Two-electron density-matrix bounds for CH₃AlH with Al–C at 4 Å, (5e, 6o)

The model geometry is Cs, with these bond lengths in Å: Al–C 1.98; C–H1, C–H2 1.10; C–H3 1.10; Al–H4 1.61. Angles: H3–C–Al 112°, H1–C–Al 111°, H4–Al–C 119°. Dihedrals: H1–C–Al–H4 121°, H3–C–Al–H4 0°. From there Al–C is set to 4 Å, the pieces moving rigidly. H is the Coulomb Hamiltonian of 5 electrons in the 6 natural orbitals of a ²A′ CASSCF/cc-pVDZ solution, with 9 inner orbitals (7 a′, 2 a″) kept full. This finite model is defined by its integrals in double precision, and its lower bounds say nothing about the continuum.

Orbitals (Cs labels; main atomic weights; outer means beyond the valence shells):
1 (a′): σ(Al–H4); H4 1s 57%, Al 3s 22%
2 (a′): on Al; Al 3s 67%, Al 3p 29%
3 (a′): on C; C 2p 84%, C 2s 12%
4 (a′): Al 3p
5 (a′): σ*(Al–H4); Al 3p 45%, H4 1s 38%
6 (a″): outer

The determinant Φ with occupations |221000⟩ and unpaired spins up lies at −281.9998 hartree. E is H's lowest doublet eigenvalue, in millihartree (mEh) from there, and −E will be called the correlation energy. How closely does each positivity condition bound E, and what does it forbid?

Energy bounds are rounded outwards (lower ones down, upper ones up). The gaps and percentages that follow come from the printed numbers, and are rounded down where marked ≥.

⟨H⟩ is linear in the one- and two-electron density matrices (the moments), so its minimum under conditions that every state obeys is a lower bound, here certified in interval arithmetic. The minimizing moments are called the optimum. With annihilators a, occupations n = a†a and their total N, ⟨B†B⟩ ≥ 0 for any linear combination B of monomials aa (D), a†a† (Q) or a†a (G). For aaa (T1) or a†aa (T2), the three-electron terms cancel in ⟨B†B + BB†⟩ ≥ 0. With S_z = S = 1/2, the sum rules are ⟨X(N↑ − 3)⟩ = ⟨X(N↓ − 2)⟩ = ⟨XS₊⟩ = 0 for X = 1 or a†a. They fix 3 ↑↑, 6 ↑↓ and 1 ↓↓ electron pairs, and 3, 12 and 6 hole pairs. The 578 distinct moments fill blocks of these sizes.
operators | A′ | A″
D, Q, ΔS_z = 0 | 26 | 10
D, Q, ΔS_z = ±1 | 10 | 5
G, ΔS_z = 0 | 52 | 20
G, ΔS_z = ±1 | 26 | 10
T1, ΔS_z = ±1/2 | 55 | 35
T1, ΔS_z = ±3/2 | 10 | 10
T2, ΔS_z = ±1/2 | 195 | 111
T2, ΔS_z = ±3/2 | 55 | 35

H couples Φ by V = 80 mEh to a function with occupations |201200⟩ that lies Δ = 376 above it, so those two alone reach about Δ/2 − √(V² + Δ²/4) = −16. Full CI (115 ²A′ functions) gives a state Ψ with the leading weights |221000⟩ 0.944, |201200⟩ 0.039, |021020⟩ 0.0070, |021002⟩ 0.0032, |111020⟩ 0.0019, |211100⟩ 0.0013 and occupations 1.976, 1.914, 1.000, 0.084, 0.020, 0.007. Ψ proves E ≤ −36.6844 and is numerically exact, so a lower bound's gap to that is its own slack. Among cheaper upper bounds, CISD (52 functions) gives −35.70, CISDT (94 functions) gives −35.77 and CISDTQ (113 functions) gives −36.6844, with excitations counted by orbital occupations.

In the ladder, Pauli caps each spin orbital at one electron. An eigenvalue is the least value of a condition's mean square over B with coefficients of norm 1, and the last column has those below −10⁻⁵ of the next two conditions, at each optimum.
conditions | E ≥ | gap | gap over −E | seconds | eigenvalues
D | −960 | 923.3156 | 2517% | 0.1 | Q −1.5, G −3.8
D+Pauli | −695 | 658.3156 | 1795% | 0.1 | Q −0.99, G −2.3
DQ | −48.69 | 12.0056 | 33% | 0.1 | G −0.038, T1 −0.029
DG | −38.297 | 1.6126 | 4.4% | 0.2 | Q −0.014, T1 −0.014
DQG | −37.444 | 0.7596 | 2.1% | 0.2 | T1 −0.0018, T2 −0.0033
DQG+T1 | −36.8841 | 0.1997 | 0.54% | 0.3 | T2 −0.0011
DQG+T2 | −36.6866 | 0.0022 | 0.0060% | 2.3 | –
DQG+T1+T2 | −36.6865 | 0.0021 | 0.0057% | 2.5 | –

D alone lets orbital 1 [σ(Al–H4)] hold 2.46 electrons, and Pauli closes 29% of the D gap.

The D+Pauli optimum violates Q, for example on orbital 1 [σ(Al–H4)]. For B = a†₁↑a†₁↓, B†B = (1−n₁↑)(1−n₁↓) = 1 − n₁↑ − n₁↓ + n₁↑n₁↓ has the mean 0.011 in Ψ, but −0.932 in that optimum. In all, Q closes 98% of the D+Pauli gap. Imposing this inequality alone gives E ≥ −442, or 39% of the gain from Q.

The DQ optimum violates G, for example on orbital 5 [σ*(Al–H4)]. For B = a†₅↑a₅↓, B†B = (1−n₅↑)n₅↓ = n₅↓ − n₅↑n₅↓ has the rounded mean 0.000 in Ψ, but −0.010 in that optimum. In all, G closes 94% of the DQ gap. Imposing this inequality alone gives E ≥ −47.41, or 11% of the gain from G.

The DG optimum violates Q, for example on orbitals 1 [σ(Al–H4)], 2 [on Al] and 4 [Al 3p]. Take B₁ = a†₄↑a†₄↓, B₂ = a†₂↑a†₂↓ and B₃ = a†₁↑a†₁↓.
rounded mean of | Ψ | DG
B₁†B₁ = (1−n₄↑)(1−n₄↓) = 1 − n₄↑ − n₄↓ + n₄↑n₄↓ | 0.9571 | 0.9543
B₂†B₂ = (1−n₂↑)(1−n₂↓) = 1 − n₂↑ − n₂↓ + n₂↑n₂↓ | 0.0410 | 0.0420
B₃†B₃ = (1−n₁↑)(1−n₁↓) = 1 − n₁↑ − n₁↓ + n₁↑n₁↓ | 0.0108 | 0.0112
B₁†B₂ = a₄↓a₄↑a†₂↑a†₂↓ = a†₂↑a†₂↓a₄↓a₄↑ | −0.1940 | −0.1948
B₁†B₃ = a₄↓a₄↑a†₁↑a†₁↓ = a†₁↑a†₁↓a₄↓a₄↑ | −0.0046 | −0.0327
B₂†B₃ = a₂↓a₂↑a†₁↑a†₁↓ = a†₁↑a†₁↓a₂↓a₂↑ | 0.0031 | −0.0021
For B = B₁ + 4B₂ + 3B₃, the last column gives ⟨B†B⟩ = 0.9543 + 16×0.0420 + 9×0.0112 − 8×0.1948 − 6×0.0327 − 24×0.0021 = −0.0779, against 0.2051 in Ψ. In all, Q closes 53% of the DG gap. Imposing this 3×3 block alone gives E ≥ −38.272, or 2.9% of the gain from Q. All of Q on these 3 orbitals gives E ≥ −38.223, or 8.7% of that gain.

The DQG optimum violates T1, for example on orbitals 1 [σ(Al–H4)], 2 [on Al], 4 [Al 3p] and 6 [outer]. Take B₁ = a₆↑a₄↑a₁↓ and B₂ = a₆↑a₄↑a₂↓ (braces are anticommutators).
rounded mean of | Ψ | DQG
{B₁†, B₁} = n₁↓n₄↑n₆↑ + (1−n₁↓)(1−n₄↑)(1−n₆↑) = 1 − n₁↓ − n₄↑ − n₆↑ + n₁↓n₄↑ + n₁↓n₆↑ + n₄↑n₆↑ | 0.0080 | 0.0050
{B₂†, B₂} = n₂↓n₄↑n₆↑ + (1−n₂↓)(1−n₄↑)(1−n₆↑) | 0.0018 | 0.0026
{B₁†, B₂} = [n₄↑n₆↑ − (1−n₄↑)(1−n₆↑)]a†₁↓a₂↓ = −(1 − n₄↑ − n₆↑)a†₁↓a₂↓ | 0.0034 | 0.0042
In the last column the cross term's size exceeds the Cauchy–Schwarz limit √(0.0050×0.0026) = 0.0036. For B = B₁ − B₂, ⟨B†B + BB†⟩ = 0.0050 + 0.0026 − 2×0.0042 = −0.0008, against 0.0030 in Ψ. In all, T1 closes 74% of the DQG gap. Imposing this 2×2 block alone gives E ≥ −37.439, or 0.9% of the gain from T1. All of T1 on these 4 orbitals gives E ≥ −37.435, or 1.6% of that gain.

The DQG optimum violates T2, for example on orbitals 1 [σ(Al–H4)], 2 [on Al] and 4 [Al 3p]. Take B₁ = a†₁↑a₄↑a₂↓ and B₂ = a†₁↑a₄↑a₁↓.
rounded mean of | Ψ | DQG
{B₁†, B₁} = (1−n₁↑)n₂↓n₄↑ + n₁↑(1−n₂↓)(1−n₄↑) = n₁↑ − n₁↑n₂↓ − n₁↑n₄↑ + n₂↓n₄↑ | 0.0009 | 0.0022
{B₂†, B₂} = (1−n₁↑)n₁↓n₄↑ + n₁↑(1−n₁↓)(1−n₄↑) | 0.0014 | 0.0001
{B₁†, B₂} = [(1−n₁↑)n₄↑ − n₁↑(1−n₄↑)]a†₂↓a₁↓ = −(n₁↑ − n₄↑)a†₂↓a₁↓ | 0.0009 | 0.0026
In the last column the cross term's size exceeds the Cauchy–Schwarz limit √(0.0022×0.0001) = 0.0005. For B = B₁ − B₂, ⟨B†B + BB†⟩ = 0.0022 + 0.0001 − 2×0.0026 = −0.0029, against 0.0005 in Ψ. In all, T2 closes 99.7% of the DQG gap. Imposing this 2×2 block alone gives E ≥ −37.424, or 2.6% of the gain from T2. All of T2 on these 3 orbitals gives E ≥ −37.362, or 11% of that gain.

The DQG+T1 optimum violates T2, for example on orbitals 1 [σ(Al–H4)] and 2 [on Al]. For B = a†₁↓a₂↑a₁↑, {B†, B} = n₁↑(1−n₁↓)n₂↑ + (1−n₁↑)n₁↓(1−n₂↑) = n₁↓ − n₁↑n₁↓ + n₁↑n₂↑ − n₁↓n₂↑ has the mean 0.00004 in Ψ, but −0.00010 in that optimum. In all, T2 closes 99% of the DQG+T1 gap. Imposing this inequality alone gives E ≥ −36.8839, or 0.1% of the gain from T2. All of T2 on these 2 orbitals gives E ≥ −36.8743, or 5.0% of that gain.

The optima's moments, here and above, are uncertified. In this selection, n with no arrow counts both spins.
rounded mean of | Ψ | DQG+T1+T2 | DQG+T1 | DQG | DQ
n₁ | 1.976 | 1.976 | 1.975 | 1.975 | 1.961
n₂ | 1.914 | 1.914 | 1.913 | 1.911 | 1.900
n₃ | 1.000 | 1.000 | 1.001 | 1.001 | 1.001
n₄ | 0.084 | 0.084 | 0.084 | 0.085 | 0.097
n₅ | 0.020 | 0.020 | 0.020 | 0.021 | 0.029
n₆ | 0.007 | 0.007 | 0.007 | 0.008 | 0.012
a†₄↑a†₄↓a₂↓a₂↑ | −0.194 | −0.194 | −0.193 | −0.193 | −0.198
a†₅↑a†₅↓a₁↓a₁↑ | −0.085 | −0.085 | −0.085 | −0.087 | −0.118
a†₆↑a†₆↓a₁↓a₁↑ | −0.057 | −0.057 | −0.059 | −0.060 | −0.097

So −36.6865 ≤ E ≤ −36.6844. CISD provably holds at least 35.70/37.444 ≥ 95.3% of the correlation energy by DQG, and 35.70/36.6865 ≥ 97.3% by DQG+T1+T2.